Eight bosons on Haldane's sphere at 2l = 9 with Coulomb repulsion

N = 8 bosons share the 10 orbitals of one Landau level on a sphere, a finite shell with l = 9/2. That is the value 2l = (3/2) N − 3 of Jain's ν = 2/3 state. With n_m the number of pairs of angular momentum 2l − m (m even), and Haldane's pseudopotentials V_m as coefficients,
H = 0.9762 n₀ + 0.3867 n₂ + 0.2999 n₄ + 0.2654 n₆ + 0.2508 n₈.
These are the rounded values for 1/r (in units of e²/εℓ) in the n = 0 Landau level, with r the chord in magnetic lengths ℓ and radius √(9/2). There is no neutralizing background. Bound the ground-state energy E.

Bounds are rounded outwards (lower ones down, upper ones up), and the certificate's constant down. Gaps come from the printed numbers, and the shares of the excess are rounded to sum to 100%.

The 5 numbers n_m ≥ 0 sum to 28. Spread evenly over the pair states they give 15.40, the mean energy of all 24,310 states. The occupations 2000400002 of the L_z orbitals give E ≤ 12.57. An unrestricted condensate (0.1 s) gives E ≤ 13.45. The best vector in 910 occupation states (40 ms) gives E ≤ 11.04. Gaps to the best upper bound are given as shares of the 4.36 gained below that mean.

Minimizing ⟨H⟩ over mean n_m, under conditions that every state obeys, bounds E from below. The rank-k density multipole has the square G_k = 8 + 2 Σ R_k(m) n_m ≥ 0, where the 6j symbol in R_k(m) = 10(−1)^m{9/2 9/2 9−m; 9/2 9/2 k} makes it a polynomial in x = (9 − m)(10 − m)/49.5 − 1: R₁ = x, R₂ = (99 x² + 2 x − 33)/64.
With G₁ alone, the minimum 9.55 has n₂ = 174/13 and n₄ = 190/13, where R₁ ≈ 0.131, −0.394 and G₁ = 0. Dually, with rounded multipliers, every V_m ≥ 0.3649 + 0.1653 R₁, and Σ R_k n_m ≥ −4, so E ≥ 28·0.3649 − 4·0.1653 ≥ 9.55.
With G₁ and G₂ alone, the minimum 9.87 has n₂ ≈ 20.94, n₄ = 4/91 and n₈ = 442/63, where R₂ ≈ −0.485, −0.288, 0.879 and G₁ = G₂ = 0. Dually, again with rounded multipliers, every V_m ≥ 0.3852 + 0.1827 R₁ + 0.0465 R₂, so E ≥ 28·0.3852 − 4·0.2292 ≥ 9.86.
With G₁, …, G₃ alone, the minimum 10.41 has n₀ ≈ 1.25, n₂ ≈ 17.34, n₆ ≈ 8.58 and n₈ = 46/55, where R₃ ≈ 0.294, −0.261, 0.092, −0.758 and G₁ = G₂ = G₃ = 0.
Each row gives the bound, and the multipole that its minimum violates most, both from unrounded n_m.
conditions | E ≥ | gap | worst multipole | time
G_k, k ≤ 1 | 9.55 | 34% | G₂ = −13 | <1 ms
G_k, k ≤ 2 | 9.87 | 27% | G₃ = −14 | <1 ms
G_k, k ≤ 3 | 10.41 | 14% | all ≥ 0 | <1 ms
Onsager's choice, subtracting the potential's own multipole expansion, gives 9.73 (gap 30%).

A rounded certificate for the full linear program subtracts
0.204 G₁ + 0.128 G₂ + 0.04 G₃
from H, leaving the constant −2.9760 and pair energies ≥ 0.4778. So E ≥ 28·0.4778 − 2.9760 ≥ 10.40. The best trial state's excess of 0.64 over that sits, by unrounded values, in G₂ (50%), G₃ (37%) and n₄ (12%), with the other 1% in smaller terms. The unrounded certificate, which isn't printed, proves the stronger 10.41.

In all, 10.41 ≤ E ≤ 11.04, with the lower bound from the unrounded certificate.

The mean n_m at each optimum, and the structure factor from all the unrounded n_m (uncertified):
m | x | spread evenly | linear program | best trial
0 | 0.82 | 9.67 | 1.25 | 2.62
2 | 0.13 | 7.64 | 17.34 | 13.40
4 | −0.39 | 5.60 | 0 | 3.78
6 | −0.76 | 3.56 | 8.58 | 7.26
8 | −0.96 | 1.53 | 0.84 | 0.95
G_k/8 for k = 1, …, 9, linear program: 0, 0, 0, 1.41, 3.80, 1.88, 0.92, 2.05, 1.81.
Best trial: 0.00, 0.30, 0.73, 1.34, 2.85, 1.78, 1.32, 2.08, 1.77.

Adding ⟨H⟩ ≤ 11.04 and extremizing each quantity proves that every ground state has 1.25 ≤ ⟨n₀⟩ ≤ 2.82, 10.36 ≤ ⟨n₂⟩ ≤ 17.60, 5.62 ≤ ⟨G₅⟩ ≤ 31.67 and G₁ ≤ 3.08. As L(L + 1) = 24.75 G₁, its angular momentum is L ≤ 8, out of a possible 36.